Two-dimensional H₂⁺ at a bond length of 0.8, odd in z: finding a lower bound with a short, complete proof

An electron moves in the xz plane around two fixed nuclei on the z axis: A, of charge 1, at z = −0.4, and B, of charge 1, at z = 0.4. Its distances are a from A and b from B. E is the lowest level that is odd in z. In atomic units, without the constant Coulomb energy between A and B,
  H = −∇²/2 + V, with V = −1/a − 1/b.
A large variational calculation gives E ≈ −1.75816 (computed), and the continuum for this symmetry starts at 0. The task is to prove a lower bound without a basis set.

Use the elliptic coordinates λ = 5(a + b)/4 and μ = 5(a − b)/4, and let p = λ² − μ², so that λ ≥ 1, −1 ≤ μ ≤ 1 and V = −5λ/p. The lowest state is unique and has no nodes beyond those that its symmetry forces, so it is χ times a function of λ and μ that is even in μ, where χ = z. As ∇²χ = 0, ∇²(χf) = χΔf, where Δf = ∇²f + 2∇χ·∇f/χ. Then
  |∇λ|² = 25(λ² − 1)/(4p), |∇μ|² = 25(1 − μ²)/(4p), ∇λ·∇μ = 0, Δλ = 75λ/(4p) − 25/(2λp), Δμ = 25/(2μp) − 75μ/(4p).

The local energy of φ = χ exp(−S) is
  W = Hφ/φ = V + ΔS/2 − |∇S|²/2.
For any state ψ of this form, integration by parts gives ⟨ψ|H − W|ψ⟩ = ∫|∇ψ − ψ∇φ/φ|²/2 ≥ 0, so E ≥ inf W (Barta's inequality). Here S must be finite inside the region. It may have cusps, but no kink across a line, which would add a delta function to W. To be checked by hand, the proof must be short, so allow at most 25 terms in the numerator of W minus a constant, as one fraction in λ and μ. Limits are for ε → 0⁺. Proved bounds are rounded outwards.

A beam search adds simple terms to S one at a time, within that limit, with constants sized from the variational calculation. At each step it keeps up to three forms of S, judged by their gap to the computed E and the length of the numerator, and in all it tries about 160. The steps below retrace the start of the winning form, and show in hindsight that all but the last fall short of the final bound. Each new term is compared with others that are picked afterwards, from those that do clearly worse, or from the best few of those that are too long for the search.

Start with S = αλ, for which
  W = −25α/(4λp) − 25α²(λ² − 1)/(8p) + 5(15α − 8)λ/(8p).
A search over simple configurations finds a few that bound inf W from above.
  At λ = 1 + ε, μ = 1 (at B), εW tends to C₁ = 25α/16 − 5/2, which must not be negative.
  At λ = 1/ε + 1, μ = 0 (far away, in the midplane), W tends to W₁ = −25α²/8.
So inf W ≤ W₁ + 4C₁ = −25α²/8 + 25α/4 − 10 = −55/8 − 25(α − 1)²/8. Whatever the coefficients, that is at most −6.8.

Some candidates for a term βf, with all the coefficients optimized (computed):
  f | terms in the numerator | best β | inf W
  μ² | 6 | −0.18 | −4.8
  μ⁴ | 8 | −0.082 | −5.4
  ln(λ) | 6 | 0.85 | −2.2
  μ⁶ | 9 | −0.051 | −5.9
The winning form has f = ln(λ), for which Δf = 25(2 − 1/λ²)/(4p), so that S = αλ + β ln(λ) and
  W = −25β(λ² − 1)/(8λ²p) − 25β/(4λ²p) − 25α/(4λp) + 75β/(8p) + 5(15α − 8)λ/(8p) − 25(β/λ + α)²(λ² − 1)/(8p).
A search over simple configurations finds a few that bound inf W from above.
  At λ = 1, μ = 1 − ε (at B), εW tends to C₁ = 25α/16 + 25β/16 − 5/2, which must not be negative.
  At λ = 2, μ = 1 (on the axis, 0.40 from B), W is W₁ = −25α²/8 − 25αβ/8 − 25β²/32 + 125α/24 + 175β/96 − 10/3.
So inf W ≤ W₁ + C₁ = −25α²/8 − 25αβ/8 − 25β²/32 + 325α/48 + 325β/96 − 35/6 = −2495/1152 − 25(12α + 6β − 13)²/1152. Whatever the coefficients, that is at most −2.16.

Some candidates for a term γf, with all the coefficients optimized (computed):
  f | terms in the numerator | best γ | inf W
  μ² | 7 | −0.071 | −1.80
  ln(1 + λ) | 8 | −0.46 | −2.15
  μ²/(2 + μ²) | 26 | −0.18 | −1.96
The winning form has f = μ², for which Δf = 25(3 − 4μ²)/(2p), so that S = αλ + β ln(λ) + γμ².
The winning form has one more term, ln(1 + λ), which raises inf W to about −1.7611 (computed). But no short proof is found beyond this step, so stop here.
This step's optimum has α ≈ 0.660, β ≈ 0.800 and γ ≈ −0.0708. To leave room to round the coefficients, aim for E ≥ −1.81.

Round the coefficients to fractions one at a time, optimizing the rest again. Repeat with larger denominators, and keep the shortest proof found. With S = 0.662λ + 0.8 ln(λ) − 0.07μ²,
  p(V + 1.81) = 1.81λ² − 5λ − 1.81μ²
  pΔS/2 = −2.5/λ² − 4.1375/λ + 5 + 6.20625λ + 1.75μ² − 1.3125
  p|∇S|²/2 = 3.125(0.8/λ + 0.662)²(λ² − 1) + 0.06125μ²(1 − μ²)
The variables separate, as p(W + 1.81) = F + G with
  F = −0.5/λ² − 0.8275/λ + 4.3695125 − 2.10375λ + 0.4404875λ²
  G = −1.3125 − 0.12125μ² + 0.06125μ⁴
Numerically, F is lowest near λ = 1.00, at 1.3787, and G near μ = 0.99, at −1.3725. As p > 0, it is enough to prove F ≥ 1.376 and G ≥ −1.376.
Clearing the denominators of F,
  N = 80000λ²(F − 1.376) = −40000 − 66200λ + 239481λ² − 168300λ³ + 35239λ⁴
Put λ = 1 + v, with v ≥ 0. Then
  N = 220 + 48818v − 53985v² − 27344v³ + 35239v⁴
Rounding each coefficient down gives N ≥ 20Q, where
  Q = 11 + 2440v − 2700v² − 1370v³ + 1760v⁴
    Its terms come closest to cancelling near v = 1, so try simple squares, including some that are small there, and choose among them by linear programming:
    = 2360v(1 − v)² + 39v²(16 − 15v)²/5 + 11 + 80v + 116v²/5 + 14v³ + 5v⁴
Clearing the denominators of G,
  M = 4000(1.376 + G) = 254 − 485μ² + 245μ⁴
Using the symmetry, take 0 ≤ μ ≤ 1. Then
  M = 244(1 − μ²)² + 10 + 3μ² + μ⁴
In the final forms, every term is a product of squares and of factors that are nonnegative in the allowed ranges, so W ≥ −1.81 everywhere, and E ≥ −1.81.